Young-diagram inequalities for an SU(4) strip with one site, two triangles and one square per cell

For each n ∈ ℤ, the site aₙ has four states (colours), P swaps two sites, and

H = Σₙ [P(aₙ, aₙ₊₁) + P(aₙ, aₙ₊₃) + P(aₙ, aₙ₊₄)].

Bound the ground-state energy per site, e, in exact rationals.

Bounds are rounded outwards (lower ones down, upper ones up), but values after ≈ are rounded to the nearest. The gap and percentages come from the printed bounds.

Averaged over n, let x = ⟨P(aₙ, aₙ₊₁)⟩, y = ⟨P(aₙ, aₙ₊₃)⟩ and z = ⟨P(aₙ, aₙ₊₄)⟩, so that e = x + y + z. A block here is two groups of sites, with one coupling inside each and one between them. The sum P(A) of all swaps in a group equals Σ(column − row) over the boxes of its Young diagram, which has at most four rows and is written by row lengths. The swaps across are P(A; B) = P(A ∪ B) − P(A) − P(B), and α⊗β → γ gives the diagrams of A, B and A ∪ B. A block's lowest level is a linear inequality on the means, and a linear program combines these.

Single bonds give x ≥ −1, y ≥ −1 and z ≥ −1, so e ≥ −1 − 1 − 1 = −3. Such blocks of three or four gain nothing in x, y and z alone.

Blocks of five sites:
- P(a₁, a₃, a₅; a₂, a₄) is least for [21]⊗[11] → [2111], at −5 − 0 + 1 = −4, so 2x + y ≥ −2 (the last optimum had −3).
- P(a₁, a₂, a₄, a₉; a₅) is least for [211]⊗[1] → [2111], at −5 + 2 = −3, so x + y + 2z ≥ −3 (was −4).
- P(a₁, a₂, a₈, a₉; a₅) is least for [211]⊗[1] → [2111], at −5 + 2 = −3, so y + z ≥ −3/2 (was −2).
Then e = (1/3)(2x + y) + (1/3)(x + y + 2z) + (1/3)(y + z) ≥ −2/3 − 1 − 1/2 = −13/6 ≈ −2.1667. An optimal point is x = −2/3, y = −2/3, z = −5/6.

Blocks of six sites:
- P(a₁, a₂, a₄, a₆, a₈; a₅) is least for [221]⊗[1] → [2211], at −5 + 2 = −3, tied with [311]⊗[1] → [3111], so 2x + 2y + z ≥ −3 (was −7/2).
- P(a₁, a₂, a₄, a₆, a₉; a₅) is least for [221]⊗[1] → [2211], at −5 + 2 = −3, tied with [311]⊗[1] → [3111], so 2x + y + 2z ≥ −3 (was −11/3).
- P(a₁, a₂, a₄, a₈, a₉; a₅) is least for [221]⊗[1] → [2211], at −5 + 2 = −3, tied with [311]⊗[1] → [3111], so x + 2y + 2z ≥ −3 (was −11/3).
Then e = (1/5)(2x + 2y + z) + (1/5)(2x + y + 2z) + (1/5)(x + 2y + 2z) ≥ −3/5 − 3/5 − 3/5 = −9/5 = −1.8. An optimal point is x = −3/5, y = −3/5, z = −3/5.

Bring in the uncoupled p = ⟨P(aₙ, aₙ₊₂)⟩, which must cancel in the end:
- P(a₁, a₃, a₅, a₆; a₂, a₄) is least for [211]⊗[2] → [2211], at −5 + 2 − 1 = −4, tied with [22]⊗[11] → [2211], [22]⊗[2] → [222] and [31]⊗[11] → [3111], so 4x + 2y + z + p ≥ −4.
- 2P(a₁, a₃, a₅; a₂, a₄) − P(a₂, a₄) is least for [111]⊗[2] → [2111], at 2(−5 + 3 − 1) − 1 = −7, tied with [21]⊗[11] → [2111] and [21]⊗[2] → [221], so 8x + 4y − p ≥ −7.
Then e = (5/33)(2x + y + 2z) + (1/3)(x + 2y + 2z) + (1/33)(4x + 2y + z + p) + (1/33)(8x + 4y − p) ≥ −5/11 − 1 − 4/33 − 7/33 = −59/33 ≈ −1.7879. An optimal point is x = −19/33, y = −19/33, z = −7/11, p = 1/11.

All two-group blocks of up to six among nine consecutive sites, with 8 unknowns, stay at −59/33. The uncoupled p was picked with hindsight, by trying subsets of the means in this program's certificate.

From above, take products of antisymmetrized blocks. A swap is −1 inside one, and between blocks its mean is the chance of equal colours. Periods of 1, 2, 3 and 4 sites were searched.
- Single sites, repeated every two sites: give colour 1 to a₁ and colour 2 to a₂. Then x = 0, y = 0 and z = 1, so e ≤ 1.
- Pairs, repeated every four sites: antisymmetrize a₁a₂ in colours {1, 2} and a₃a₄ in colours {3, 4}. Then x = (−2×1 + 2×0)/4 = −1/2, y = (2×0 + 2×1/2)/4 = 1/4 and z = 1/2, so e ≤ 1/4 = 0.25.
- Up to four sites, repeated every four sites: antisymmetrize a₁a₂a₃a₄ in a singlet. Then x = (−3×1 + 1/4)/4 = −11/16, y = (−1 + 3×1/4)/4 = −1/16 and z = 1/4, so e ≤ −1/2 = −0.5.

Numerically, weighted clusters of 8 sites certify e ≥ −2.00001 (6 s), and a matrix-product state of bond dimension 32 certifies e ≤ −0.975 (7 s). The gap between the rational bounds −59/33 and −1/2 is 1.29, about 75% of the best upper bound's depth below the infinite-temperature energy of 0.75.

The matrix-product state has x = −0.466, y = −0.324, z = −0.186 and p = 0.212 (uncertified).

With coupling J on the z bonds, e = x + y + Jz. Leaving out the uncoupled pairs, the inequalities above give:

J | optimal x, y, z | e ≥
0 to 1/2 | −1/2, −1, 0 | −3/2
1/2 to 4/3 | −3/5, −3/5, −3/5 | −6/5 − (3/5)J
4/3 to 4 | −1/3, −1/3, −1 | −2/3 − J